A Delsarte–Yudin test of the harmonic frame {0, 1, 3, 7} modulo 15 as a ground state of 1/r on ℂP³

N = 15 pure states of a system with 4 levels act as classical particles. Unit vectors x and y have the distance r = √(1 − |⟨x,y⟩|²). The energy E sums 1/r over all 105 pairs, and E₀ is its minimum. The candidate is the states with amplitudes ω^(ja)/√4, where ω = exp(2πi/15), a runs over 0, 1, 3, 7, and j = 0, …, 14.

Bounds are rounded outwards (lower ones down, upper ones up). Unlike other decimals, differences from a bound (also as percentages) use its printed value.

Among the a, the differences 1, 2, …, 7 modulo 15 occur 1, 1, 1, 1, 0, 1, 1 times. So |Σ ω^(ja)|² = 4, 4, 1, 4, 4, 1, 4 for j = 1, …, 7, and dividing by 16 gives the squared overlaps.

With t = |⟨x,y⟩|², a pair has f(t) = 1/(1 − t)^(1/2). The zonal polynomials of ℂP³ are P₁ = (4t − 1)/3, P₂ = (15t² − 10t + 1)/6, P₃ = (56t³ − 63t² + 18t − 1)/10, … Decimals are calculated from unrounded values, and then rounded.
t | partners n | f | P₁ | P₂ | P₃
1/16 | 4 | 1.0328 | −1/4 | 37/512 | −11/1024
1/4 | 10 | 1.1547 | 0 | −3/32 | 7/160
So E/N = ½ Σ n f = 7.8391. The candidate's structure factors S_k = 1 + Σ n P_k are S₁ = 0, S₂ = 45/128, S₃ = 357/256, so it's a 1-design. Any configuration's S_k are sums of squares, and for h = Σ c_k P_k,
2E/N = 15c₀ − h(1) + Σ n (f − h) + Σ_(k≥1) c_k S_k.
A bound needs h ≤ f and c₁, c₂, … ≥ 0.

Interpolating f at its own 1/16, 1/16, 1/4, 1/4 gives Newton coefficients 1.0328, 0.550824, 0.52979, 0.577561, and h = 1.1863 + 0.720926 P₁ + 0.385184 P₂ + 0.103136 P₃. It proves E₀/N ≥ 7.6994, and misses the candidate by (c₂S₂ + c₃S₃)/2 ≈ 0.140.

With S₁ = 0 the 14 partners have the mean t = 11/56, so Jensen's inequality suggests a tangent there. At t = 11/56, f = 1.11555 and f′ = 0.694118, so the tangent is h = 1.15273 + 0.520588 P₁. The slack f − h = (t − 11/56)² f⁽²⁾(ξ)/2 is nonnegative, like every derivative of f. Hence E₀/N ≥ (15c₀ − h(1))/2 ≈ (15 × 1.15273 − 1.67332)/2, and
7.8088 ≤ E₀/N ≤ 7.8391.

These bounds differ by 0.0303, which is 5.4% of the 0.561 saved over random positions. Of the slack, 67.5% comes from t = 1/16 and 32.5% from t = 1/4. The candidate is not a ground state: numerical descent reaches a verified E/N ≤ 7.8122, which is below the candidate's E/N by 0.0269, or 89% of the gap. So 7.8088 ≤ E₀/N ≤ 7.8122.